Raising a lower bound with many small moment matrices: 7 electrons in 6 orbitals of the methylperoxyl radical with its C–H6 bond stretched to 2.25 Å

The methylperoxyl radical (CH₃O₂, SMILES CO[O], with its heavy atoms numbered from the left), with its C–H6 bond stretched from 1.09 to 2.25 Å. Bond lengths in Å: C–H4 1.09. We keep 7 electrons in 6 atom-centred combinations of ROHF/6-31G orbitals of the doublet, and freeze the other 18. They are 1 = sp(C→H4), 2 = s(H4), 3 = p(O2), 4 = sp(C→H6), 5 = s(H6), 6 = p(O3).

Let a_p and b_p remove an up and a down electron from orbital p, and E_pq = a_p†a_q + b_p†b_q. Then H = Σ h_pq E_pq + ½ Σ (pq|rs) (E_pq E_rs − δ_qr E_ps) is defined by these rounded integrals, with h_pq = h_qp and (pq|rs) = (qp|rs) = (rs|pq). Any others are set to zero. That can drop small repulsion integrals, apart from their mean field, which we add to h. With that and the rounding, this H is only a model of the active space. Energies are in millihartree.
h11 = −2678, h22 = −2085, h33 = −2749, h44 = −2508, h55 = −1699, h66 = −2184, h12 = −422, h13 = −12, h14 = −56, h15 = −2, h16 = 1, h23 = 1, h24 = 1, h25 = −8, h26 = 2, h34 = −74, h35 = 1, h36 = −113, h45 = −26, h46 = 3, h56 = 1
(11|11) = 815, (11|22) = 498, (11|33) = 323, (11|44) = 586, (11|55) = 231, (11|66) = 209, (22|22) = 823, (22|33) = 246, (22|44) = 354, (22|55) = 183, (22|66) = 161, (33|33) = 810, (33|44) = 321, (33|55) = 178, (33|66) = 360, (44|44) = 628, (44|55) = 282, (44|66) = 221, (55|55) = 628, (55|66) = 161, (66|66) = 834
(12|12) = 13, (14|14) = 60, (24|24) = 7, (34|34) = 3, (36|36) = 2, (45|45) = 7
(11|12) = 7, (11|13) = −2, (11|14) = 8, (11|25) = −3, (11|45) = −25, (22|12) = 25, (22|15) = 2, (22|24) = −31, (22|25) = −9, (22|45) = −8, (33|12) = −3, (33|14) = −10, (33|24) = 3, (33|34) = −7, (33|35) = 3, (33|36) = −4, (33|45) = −11, (33|56) = −2, (44|12) = −11, (44|14) = 25, (44|24) = 16, (44|34) = −4, (44|45) = −15, (55|14) = 16, (55|15) = −2, (55|24) = 10, (55|34) = −3, (55|35) = 7, (55|45) = −9, (66|12) = −5, (66|14) = −8, (66|15) = −2, (66|24) = 5, (66|36) = −9, (66|45) = −2, (66|46) = −2, (66|56) = −3
(12|24) = −4, (14|15) = −6, (14|34) = −3, (14|45) = 2

E₀ is the lowest energy of this finite-basis H for 7 electrons with total spin 1/2. ⟨H⟩ is linear in the moments γ_pq = ⟨E_pq⟩ and Γ(pq|rs) = ⟨E_pq E_rs⟩ − δ_qr γ_ps, the spin-free one- and two-electron reduced density matrices (RDMs). As H is real, we can take the state to be real, with γ_pq = γ_qp and Γ(pq|rs) = Γ(rs|pq) = Γ(qp|sr). Minimizing ⟨H⟩ over all values of the moments that meet a chosen set of necessary conditions is a semidefinite program, and gives a lower bound (the variational 2-RDM method, or bootstrap).

Our operators are the excitations E_pq, the triplet excitations M_pq = √6 b_p†a_q, the singlet pairs S_pq = b_q a_p + b_p a_q, the triplet pairs T_pq = √6 a_q a_p, the hole pairs S† and T†, and c_p = √2 a_p and c†. The square roots only clear fractions. Averaging a state over all directions of its spin leaves γ and Γ unchanged, so we always do so, for trial states too. Then γ and Γ determine the averages of our operators' products. Normal ordering gives
⟨E_pq†E_rs⟩ = δ_pr γ_qs + Γ(qp|rs)
⟨M_pq†M_rs⟩ = 3δ_pr γ_qs − Γ(qp|rs) − 2Γ(qs|rp)
⟨S_pq†S_rs⟩ = Γ(pr|qs) + Γ(ps|qr)

The N-representability conditions that we impose are:
- Sum rules, two for the number of electrons and one for the total spin: Σ γ_pp = 7, Σ_r Γ(pq|rr) = 6γ_pq and Σ Γ(pq|qp) = −12.
- Box bounds: 0 ≤ γ_pp ≤ 2, 0 ≤ Γ(pp|qq) ≤ 4, and any other γ is within ±1 and Γ within ±2.
- ⟨A†A⟩ ≥ 0 for each single operator A above.
- The square O†O has ⟨O†O⟩ ≥ 0 for every real combination O of the operators in a chosen basis, so that their moment matrix ⟨A†B⟩ is positive semidefinite. It has a block for each type of operator, and the constant 1 counts as type E. Complete blocks give the P (S, T), Q (S†, T†) and G (E, M) conditions.

This H is small enough to diagonalize, so we do that first. To make a trial state, we take the main kets of the exact lowest state, and optimize and round their amplitudes. This trial state, which we don't normalize, gives an upper bound. In its kets, pq creates the singlet pair a_p†b_q† + a_q†b_p†, pp creates a_p†b_p†, and a lone p creates a_p†.
ψ = 50|12 33 45 6⟩ + 48|11 33 45 6⟩ + 34|22 33 45 6⟩ + 26|11 33 55 6⟩ + 23|12 33 55 6⟩ + 21|12 33 44 6⟩ + 19|11 33 44 6⟩ − 18|11 45 66 3⟩ − 18|12 45 66 3⟩ + 15|22 33 44 6⟩ + 14|22 33 55 6⟩ − 13|22 45 66 3⟩ − 10|12 35 44 6⟩ − 9|11 35 44 6⟩ − 8|11 44 66 3⟩ − 8|11 55 66 3⟩ − 8|12 44 66 3⟩ − 8|22 35 44 6⟩ − 7|12 55 66 3⟩ + 6|11 34 55 6⟩ + 6|12 34 55 6⟩ − 6|22 44 66 3⟩ − 4|11 25 33 6⟩ + 4|22 34 55 6⟩ − 4|22 55 66 3⟩ + 3|11 33 66 5⟩ + 3|11 44 66 5⟩ + 3|12 33 66 5⟩ + 3|12 44 66 5⟩ + 3|14 25 33 6⟩ + 2|11 33 44 5⟩ + 2|15 22 33 6⟩ + 2|22 33 66 5⟩ + 2|22 44 66 5⟩ − |11 33 46 5⟩ + |11 34 66 5⟩ + |11 36 44 5⟩ + |12 33 44 5⟩ − |12 33 46 5⟩ + |12 34 66 5⟩ + |12 36 44 5⟩ − |22 33 46 5⟩
Its energy is U ≈ −10992.979, and its correlation energy, counted from the determinant of its most occupied natural orbitals, is 81. The orbitals hold 1.15, 0.86, 1.84, 1.01, 1.03 and 1.12 electrons, each rounded separately. By the gap we mean U minus the lower bound, and by a gain or loss a rise or fall of the lower bound. We also solve with complete blocks beforehand, and use that bound and E₀ to judge our progress and decide when to stop.

We start with these operators in the basis:
Complete blocks: S†, T, T†
The bound is then −11504.

Small matrices are cheaper than large ones, so instead of enlarging that basis we now choose small sets of operators of one type, and require each set's own moment matrix to be positive semidefinite. Sets may overlap. A step can start a new set, extend one, or merge two, and its cost is the number of new entries below the diagonal. At each step we look for moves that would rule out the current minimizer, and shortlist them by cheap estimates that use ψ. We try each candidate by solving again, and keep the one that gains most for its cost. Those that we show or work through are picked afterwards: the best of each sort of move, and a random sample of the others. Choices are made before rounding, and ties or very near ties are broken arbitrarily. Gains, losses and computed bounds follow from the rounded gaps, so a very small gain or loss shows as zero. Moments, matrix entries, weights and other diagnostics are each rounded from unrounded values, so they can disagree in the last digits, or show as zero when small. Numbers are computed in floating point unless they are called proved. Proved bounds are rounded outwards, and the windows between them come from the printed numbers, as do percentages. By the minimizer we mean the optimal moments, taken near their analytic centre if they aren't unique.

Steps 1 to 4, showing only what we keep:
step | gap | choice | cost | gain
1 | 511 | start {S12, S22} | 1 | 211
2 | 300 | start {S11, S12} | 1 | 56
3 | 243.8 | start {S14, S24} | 1 | 20.7
4 | 223.1 | start {S45, S55} | 1 | 36.5

Step 5. The gap is 186.6. We try 22 candidates, and show 7.
The off-diagonal moments that lower the minimizer's energy most, relative to ψ, are γ36 = 0.53 (0.32 in ψ; coefficient −226 in ⟨H⟩, counting every term with this moment), Γ(22|24) = 0.45 (−0.01 in ψ; coefficient −62 in ⟨H⟩), γ34 = 0.30 (0.20 in ψ; coefficient −148 in ⟨H⟩) and Γ(14|66) = 0.57 (0.02 in ψ; coefficient −16 in ⟨H⟩).
The minimizer has Γ(22|24) = 0.45 (−0.01 in ψ; coefficient −62 in ⟨H⟩), Γ(12|42) = −0.20 (−0.01 in ψ; coefficient −8 in ⟨H⟩), Γ(11|44) = 0.81, Γ(12|44) = 1.01, Γ(14|41) = −0.48, Γ(14|42) = −0.48, Γ(22|22) = 0.21, Γ(22|44) = 1.29 and Γ(24|42) = −0.44. For O = S22 − 0.9 S24 + 0.8 S14,
⟨O†O⟩ = 2Γ(22|22) + 0.81[Γ(22|44) + Γ(24|42)] + 0.64[Γ(11|44) + Γ(14|41)] − 3.6Γ(22|24) + 3.2Γ(12|42) − 1.44[Γ(12|44) + Γ(14|42)] = 0.42 + 0.69 + 0.21 − 1.62 − 0.64 − 0.76 = −1.70, against 0.58 in ψ.
candidate | a violated O | ⟨O†O⟩ | in ψ | cost | gain
merge {S12, S22} and {S14, S24} | S22 − S24 − 0.8 S12 + 0.7 S14 | −4.1 | 0.06 | 4 | 18.7
add S46 to {S12, S22} | S22 + 0.9 S46 − 0.7 S12 | −2.3 | 0.48 | 2 | 3.7
add S44 to {S45, S55} | S44 − 0.7 S45 | −1.0 | 0.23 | 2 | 20.5
start {E44, E66} | E44 − E66 | −0.55 | 0.31 | 1 | 4.1
start {S22, S44, S45} | S44 − 0.7 S45 + 0.5 S22 | −1.5 | 0.37 | 3 | 10.9
start {S36, S46, S66} | S66 − 0.7 S36 + 0.3 S46 | −1.5 | 0.09 | 3 | 33.3
start {S36, S66} | S66 − 0.7 S36 | −1.1 | 0.07 | 1 | 27.3
We start {S36, S66}.

Step 6. The gap is 159.3. We try 18 candidates, and show 9.
The minimizer has Γ(44|44) = 0 (0.21 in ψ), Γ(44|45) = 0.51 (0.35 in ψ; coefficient −30 in ⟨H⟩), Γ(45|54) = 0.36 (0.75 in ψ; coefficient 7 in ⟨H⟩) and Γ(44|55) = 0.91. For O = S44 − 0.6 S45,
⟨O†O⟩ = 2Γ(44|44) + 0.36[Γ(44|55) + Γ(45|54)] − 2.4Γ(44|45) = 0.00 + 0.46 − 1.22 = −0.76, against 0.16 in ψ.
candidate | a violated O | ⟨O†O⟩ | in ψ | cost | gain
merge {S12, S22} and {S14, S24} | S22 − 0.9 S24 − 0.8 S12 + 0.7 S14 | −3.7 | 0.04 | 4 | 14.8
add S12 to {S14, S24} | S14 − 0.9 S24 − 0.8 S12 | −1.1 | 0.76 | 2 | 10.5
add S22 to {S14, S24} | S22 − 0.9 S24 + 0.8 S14 | −1.7 | 0.58 | 2 | 13.8
add S44 to {S45, S55} | S44 − 0.6 S45 | −0.76 | 0.16 | 2 | 17.8
start {E22, E42, E44} | E22 − E44 − 0.7 E42 | −1.2 | 0.79 | 3 | 19.3
start {M12, M42} | M42 − 0.9 M12 | −1.4 | 1.9 | 1 | 4.0
start {S12, S44, S45} | S44 − 0.7 S45 − 0.5 S12 | −1.5 | 0.51 | 3 | 16.6
start {S34, S44} | S44 − 0.5 S34 | −0.41 | 0.34 | 1 | 6.0
start {S44, S45} | S44 − 0.6 S45 | −0.76 | 0.16 | 1 | 9.7
We start {S44, S45}.

The dual solution is a certificate: it writes ⟨H⟩ as the bound plus nonnegative terms, such as weighted squares. A term's slack is its value in ψ, so the slacks add up to the gap and show where the bound, or ψ, falls short. In a tight certificate, an operator's square can therefore have a large weight only if the operator nearly annihilates ψ. A certificate's split into squares isn't unique, so squares that we quote in different places can come from different splits.

Step 7. The gap is 149.6. We try 21 candidates, and show 6.
Terms with most slack, taking at most one from each block: the square of S14† + 0.96 S11† + 0.95 S22† + 0.8 S44† + … with weight 13 has 38; the square of T14† + 0.76 T56† + 0.5 T24† + 0.33 T46† + … with weight 25 has 14; the square of T14 − 0.75 T24 + 0.36 T12 − 0.19 T23 + … with weight 43 has 10.
The minimizer has Γ(22|24) = 0.44 (−0.01 in ψ; coefficient −62 in ⟨H⟩) and Γ(22|44) = 1.32 (0.88 in ψ). For A = M42, B = M22 and C = M41,
⟨A†A⟩ = 3γ22 − 2Γ(22|44) − Γ(24|42) = 0.40
⟨A†B⟩ = −3Γ(22|24) = −1.31, ⟨B†B⟩ = 3γ22 − 3Γ(22|22) = 1.94
⟨A†C⟩ = 3γ12 − 2Γ(12|44) − Γ(14|42) = 1.20, ⟨B†C⟩ = −2Γ(12|24) − Γ(14|22) = 1.46, ⟨C†C⟩ = 3γ11 − 2Γ(11|44) − Γ(14|41) = 2.27
So O = A + 0.7B − 0.6C has ⟨O†O⟩ = −2.3, against 1.0 in ψ.
candidate | a violated O | ⟨O†O⟩ | in ψ | cost | gain
merge {S12, S22} and {S44, S45} | S22 + 0.9 S44 − 0.8 S12 − 0.8 S45 | −3.7 | 0.38 | 4 | 10.2
merge {S45, S55} and {S44, S45} | S44 − S45 + S55 | −0.59 | 0.10 | 1 | 8.1
add S14 to {S12, S22} | S22 + 0.9 S14 − 0.7 S12 | −0.85 | 0.42 | 2 | 9.3
add S24 to {S12, S22} | S22 − 0.9 S24 − 0.7 S12 | −2.0 | 0.41 | 2 | 14.1
add S22 to {S14, S24} | S22 − 0.9 S24 + 0.8 S14 | −1.6 | 0.58 | 2 | 13.8
start {M22, M41, M42} | M42 + 0.7 M22 − 0.6 M41 | −2.3 | 1.0 | 3 | 13.7
We merge {S45, S55} and {S44, S45}.

Step 8. The gap is 141.5. We try 22 candidates, and show 7.
Slack in each block or other part of the certificate, leaving out any that rounds to zero: single operators 1, S 13, S† 74, T 22, T† 32.
The minimizer has Γ(12|24) = −0.54 (−0.04 in ψ; coefficient −8 in ⟨H⟩) and Γ(14|22) = −0.35 (0.03 in ψ; coefficient 0 in ⟨H⟩). For A = S14, B = S24 and C = S12,
⟨A†A⟩ = Γ(11|44) + Γ(14|41) = 0.34
⟨A†B⟩ = Γ(12|44) + Γ(14|42) = 0.53, ⟨B†B⟩ = Γ(22|44) + Γ(24|42) = 0.84
⟨A†C⟩ = Γ(11|24) + Γ(12|41) = 0.37, ⟨B†C⟩ = Γ(12|24) + Γ(14|22) = −0.89, ⟨C†C⟩ = Γ(11|22) + Γ(12|21) = 1.24
So O = A − 0.9B − 0.7C has ⟨O†O⟩ = −1.0, against 0.59 in ψ.
candidate | a violated O | ⟨O†O⟩ | in ψ | cost | gain
merge {S12, S22} and {S14, S24} | S22 − 0.9 S24 − 0.8 S12 + 0.7 S14 | −3.5 | 0.04 | 4 | 13.7
merge {S11, S12} and {S14, S24} | S12 + S24 − 0.9 S11 − 0.7 S14 | −3.0 | 0.05 | 4 | 12.3
add S24 to {S12, S22} | S22 − 0.9 S24 − 0.7 S12 | −2.0 | 0.41 | 2 | 13.1
start {E22, E42, E44} | E22 − 0.9 E44 − 0.8 E42 | −1.0 | 0.81 | 3 | 11.7
start {M21, M61, M62} | M61 − 0.9 M62 + 0.5 M21 | −2.1 | 0.55 | 3 | 3.6
start {M22, M41, M42} | M42 + 0.7 M22 − 0.6 M41 | −2.2 | 1.0 | 3 | 12.1
start {M61, M62, M64} | M61 − 0.9 M62 + 0.8 M64 | −3.7 | 1.1 | 3 | 7.0
We add S24 to {S12, S22}.

Step 9. The gap is 128.4. We try 22 candidates, and show 8.
Off the diagonal, the energy is lowered most by γ34 = 0.39 (0.20 in ψ; coefficient −148 in ⟨H⟩), γ36 = 0.42 (0.32 in ψ; coefficient −226 in ⟨H⟩) and Γ(14|55) = −0.36 (0.02 in ψ; coefficient 32 in ⟨H⟩).
The minimizer has Γ(14|25) = −0.62 (0.00 in ψ; coefficient 0 in ⟨H⟩), Γ(15|24) = −0.63 (0.00 in ψ; coefficient 0 in ⟨H⟩), Γ(22|44) = 1.31 (0.88 in ψ), γ22 = 0.89, γ55 = 1.06, Γ(11|55) = 1.32, Γ(15|51) = −0.69 and Γ(24|42) = −0.54. For O = M42 − 0.8 M15,
⟨O†O⟩ = [3γ22 − 2Γ(22|44) − Γ(24|42)] + 0.64[3γ55 − 2Γ(11|55) − Γ(15|51)] + 1.6[2Γ(14|25) + Γ(15|24)] = 0.59 + 0.79 − 2.99 = −1.61, against 2.0 in ψ.
candidate | a violated O | ⟨O†O⟩ | in ψ | cost | gain
merge {S11, S12} and {S44, S45, S55} | S12 − 0.9 S11 + 0.9 S45 − 0.7 S44 − 0.6 S55 | −5.1 | 0.22 | 6 | 13.3
add S45 to {S11, S12} | S11 − S12 − 0.8 S45 | −2.2 | 1.1 | 2 | 11.1
add S33 to {S36, S66} | S36 − 0.9 S66 − 0.3 S33 | −0.23 | 0.16 | 2 | 4.4
add S15 to {S44, S45, S55} | S55 − 0.8 S15 − 0.7 S45 | −0.93 | 0.53 | 3 | 10.1
start {M15, M42} | M42 − 0.8 M15 | −1.6 | 2.0 | 1 | 4.9
start {M61, M62} | M61 − 0.9 M62 | −1.1 | 0.12 | 1 | 1.3
start {S12, S22, S45} | S22 − 0.8 S12 − 0.8 S45 | −2.1 | 1.1 | 3 | 9.4
start {S22, S44, S45} | S22 + 0.8 S44 − 0.7 S45 | −1.3 | 0.84 | 3 | 6.4
We add S45 to {S11, S12}.

Step 10. The gap is 117.3. We try 21 candidates, and show 7.
The minimizer has Γ(11|66) = 1.61 (1.28 in ψ), Γ(44|66) = 1.39 (1.13 in ψ), Γ(11|44) = 0.85 (1.14 in ψ), γ11 = 1.12, γ44 = 1.08, γ66 = 1.20, Γ(11|11) = 0.46, Γ(44|44) = 0.24 and Γ(66|66) = 0.40. For O = E66 − 0.6 E11 − 0.6 E44,
⟨O†O⟩ = [γ66 + Γ(66|66)] + 0.36[γ11 + Γ(11|11)] + 0.36[γ44 + Γ(44|44)] − 1.2Γ(11|66) − 1.2Γ(44|66) + 0.72Γ(11|44) = 1.60 + 0.57 + 0.48 − 1.93 − 1.67 + 0.61 = −0.34, against 0.34 in ψ.
candidate | a violated O | ⟨O†O⟩ | in ψ | cost | gain
add S46 to {S36, S66} | S66 − 0.8 S36 + 0.7 S46 | −0.93 | 0.29 | 2 | 9.1
start {E11, E44, E66} | E66 − 0.6 E11 − 0.6 E44 | −0.34 | 0.34 | 3 | 4.5
start {E33, E55} | E55 − 0.7 E33 | −0.23 | 0.31 | 1 | 3.2
start {E35, E45} | E35 + 0.3 E45 | −0.15 | 0.079 | 1 | 1.6
start {M35, M65} | M35 + 0.3 M65 | −0.16 | 0.042 | 1 | 1.7
start {M42, M61, M62} | M61 − 0.8 M62 − 0.5 M42 | −1.6 | 0.48 | 3 | 2.1
start {S15, S25, S45} | S25 − 0.8 S15 − 0.5 S45 | −1.1 | 0.51 | 3 | 5.7
We add S46 to {S36, S66}.

Step 11. The gap is 108.2. We try 20 candidates, and show 5.
Terms with most slack: the square of S14† − 0.49 S15† + 0.38 S24† + 0.28 S44† + … with weight 37 has 22; the square of T14† + 0.57 T24† − 0.23 T12† + 0.16 T13† + … with weight 68 has 12; the square of T14 − 0.7 T24 + 0.35 T12 − 0.06 T15 + … with weight 50 has 12.
candidate | a violated O | ⟨O†O⟩ | in ψ | cost | gain
add S15 to {S44, S45, S55} | S55 − 0.8 S15 − 0.7 S45 | −1.0 | 0.53 | 3 | 9.4
start {E33, E55} | E55 − 0.6 E33 | −0.17 | 0.23 | 1 | 2.7
start {M21, M51, M54} | M54 − 0.9 M51 − 0.4 M21 | −1.6 | 2.2 | 3 | 2.1
start {M35, M64} | M35 + 0.5 M64 | −0.21 | 0.22 | 1 | 1.4
start {M35, M65} | M35 + 0.2 M65 | −0.11 | 0.071 | 1 | 1.3
We add S15 to {S44, S45, S55}.

Step 12. The gap is 98.8. We try 21 candidates, and show 8.
The minimizer has Γ(12|15) = 0.17 (0.00 in ψ; coefficient 0 in ⟨H⟩), Γ(12|25) = −0.31 (−0.02 in ψ; coefficient 0 in ⟨H⟩), Γ(15|22) = −0.27 (0.01 in ψ; coefficient 4 in ⟨H⟩), Γ(11|11) = 0.47, Γ(11|12) = 0.56, Γ(11|22) = 0.69, Γ(12|21) = 0.65, Γ(22|55) = 0.67 and Γ(25|52) = −0.41. For O = S25 − 0.9 S11 + 0.8 S12,
⟨O†O⟩ = [Γ(22|55) + Γ(25|52)] + 1.62Γ(11|11) + 0.64[Γ(11|22) + Γ(12|21)] − 3.6Γ(12|15) + 1.6[Γ(12|25) + Γ(15|22)] − 2.88Γ(11|12) = 0.26 + 0.76 + 0.86 − 0.61 − 0.93 − 1.61 = −1.27, against 0.39 in ψ.
candidate | a violated O | ⟨O†O⟩ | in ψ | cost | gain
add S15 to {S14, S24} | S14 − 0.7 S15 − 0.5 S24 | −0.51 | 0.15 | 2 | 3.8
add S25 to {S12, S22, S24} | S22 − S25 − 0.7 S12 | −1.6 | 0.41 | 3 | 3.5
add S25 to {S11, S12, S45} | S25 − 0.9 S11 + 0.8 S12 | −1.3 | 0.39 | 3 | 3.8
start {E12, E22, E44} | E44 − 0.8 E22 − 0.4 E12 | −0.47 | 0.23 | 3 | 10.5
start {E35, E45} | E35 + 0.3 E45 | −0.13 | 0.079 | 1 | 1.0
start {M34, M64} | M64 + 0.5 M34 | −0.40 | 0.91 | 1 | 1.1
start {M35, M65} | M35 + 0.2 M65 | −0.10 | 0.071 | 1 | 1.3
start {S14, S15, S25} | S15 − 0.9 S25 − 0.6 S14 | −1.0 | 0.11 | 3 | 2.3
We start {E12, E22, E44}.

Step 13. The gap is 88.3. We try 21 candidates, and show 7.
Slack by part: single operators 2, E 10, S 11, S† 32, T 12, T† 21.
The minimizer has Γ(44|66) = 1.55 (1.13 in ψ), Γ(46|64) = 0.07 (−0.54 in ψ; coefficient 0 in ⟨H⟩), Γ(36|44) = 0.51 (0.33 in ψ; coefficient 0 in ⟨H⟩), γ44 = 1.06, Γ(33|44) = 1.57, Γ(34|43) = −0.73 and Γ(34|46) = −0.45. For O = M64 + 0.5 M34,
⟨O†O⟩ = [3γ44 − 2Γ(44|66) − Γ(46|64)] + 0.25[3γ44 − 2Γ(33|44) − Γ(34|43)] − [Γ(34|46) + 2Γ(36|44)] = 0.01 + 0.19 − 0.57 = −0.37, against 0.91 in ψ.
candidate | a violated O | ⟨O†O⟩ | in ψ | cost | gain
add the constant to {E12, E22, E44} | E22 − 0.7 E44 + 0.6 E12 − 0.7 | −0.063 | 0.14 | 3 | 3.8
add E11 to {E12, E22, E44} | E12 + 0.8 E22 − 0.8 E44 − 0.7 E11 | −0.25 | 0.19 | 3 | 9.5
add E33 to {E12, E22, E44} | E22 + 0.7 E12 − 0.7 E44 − 0.5 E33 | −0.22 | 0.13 | 3 | 6.0
start {E61, E62} | E62 − 0.9 E61 | −0.55 | 0.017 | 1 | 0.4
start {M34, M64} | M64 + 0.5 M34 | −0.37 | 0.91 | 1 | 0.9
start {M35, M64} | M35 + M64 | −0.76 | 0.89 | 1 | 2.4
start {S15, S25} | S15 − S25 | −0.69 | 0.050 | 1 | 0.6
We add E11 to {E12, E22, E44}.

Steps 14 to 21, showing only what we keep:
step | gap | choice | cost | gain
14 | 78.8 | start {M35, M64} | 1 | 2.1
15 | 76.7 | add S15 to {S14, S24} | 2 | 3.0
16 | 73.7 | start {E35, E45} | 1 | 1.6
17 | 72.1 | add S33 to {S36, S46, S66} | 3 | 3.6
18 | 68.5 | add E66 to {E11, E12, E22, E44} | 4 | 4.3
19 | 64.2 | start {E61, E62} | 1 | 1.4
20 | 62.8 | start {S15, S22, S25} | 3 | 4.2
21 | 58.6 | add S44 to {S11, S12, S45} | 3 | 3.0

We stop here to keep the program small. We end with 10 sets and 40 entries, for which the bound is −11048.6 and the gap is 55.6:
set | loss if removed
E35, E45 | 0.4
E11, E12, E22, E44, E66 | 24.6
E61, E62 | 2.0
M35, M64 | 0.0
S12, S22, S24 | 82.9
S15, S44, S45, S55 | 58.6
S14, S15, S24 | 30.1
S33, S36, S46, S66 | 26.2
S15, S22, S25 | 4.2
S11, S12, S44, S45 | 14.8
Merging all the sets of each type would take 128 entries and leave a gap of 42.0.

Completing every block, which gives all of P, Q and G, would leave a gap of 6.28. Adding the T1 and T2 conditions as well, ⟨O†O + OO†⟩ ≥ 0 for every cubic O, would leave 3.09.

The sum-of-squares certificate for the conditions that we chose, rounded to rational numbers and verified in exact arithmetic, proves E₀ ≥ −11048.6. These are some of its main squares:
weight | operator | slack
86 | S14† + 0.62 S24† + 0.19 S44† + 0.11 S13† + … | 4
85 | S11† + 0.64 S12† + 0.1 S44† − 0.06 S24† + … | 2
85 | S22 − 0.62 S12 − 0.16 S24 | 2
65 | E12 − 0.82 E11 − 0.63 E44 + 0.55 E22 + … | 7
44 | S55 − 0.66 S45 + 0.41 S44 − 0.16 S15 | 2
40 | T14† + 0.86 T24† + 0.21 T13† + 0.09 T34† + … | 2
The operator S14† + 0.9 S24† puts an electron into the bonding combination of sp(C→H4) and s(H4), φ1 + 0.9φ2 (where φ_p is orbital p), which already holds 1.98 electrons. So its square averages to only 0.022 in ψ, against 0.38 for S14† alone.
The operator S11† + 0.9 S12† puts an electron into the bonding combination of sp(C→H4) and s(H4), φ1 + 0.9φ2, which already holds 1.98 electrons. So its square averages to only 0.048 in ψ, against 0.56 for S11† alone.
The operator S22 − 0.9 S12 takes an electron from the antibonding combination of s(H4) and sp(C→H4), φ2 − 0.9φ1, which holds only 0.02 electrons. So its square averages to only 0.049 in ψ, against 0.56 for S22 alone.

With the trial state, we have proved −11048.6 ≤ E₀ ≤ −10992.9, a window of 55.7, or 69% of ψ's correlation energy. Our earlier diagonalization gave E₀ ≈ −10995.9, so the lower bound is off by 52.7 and the upper by 3.0.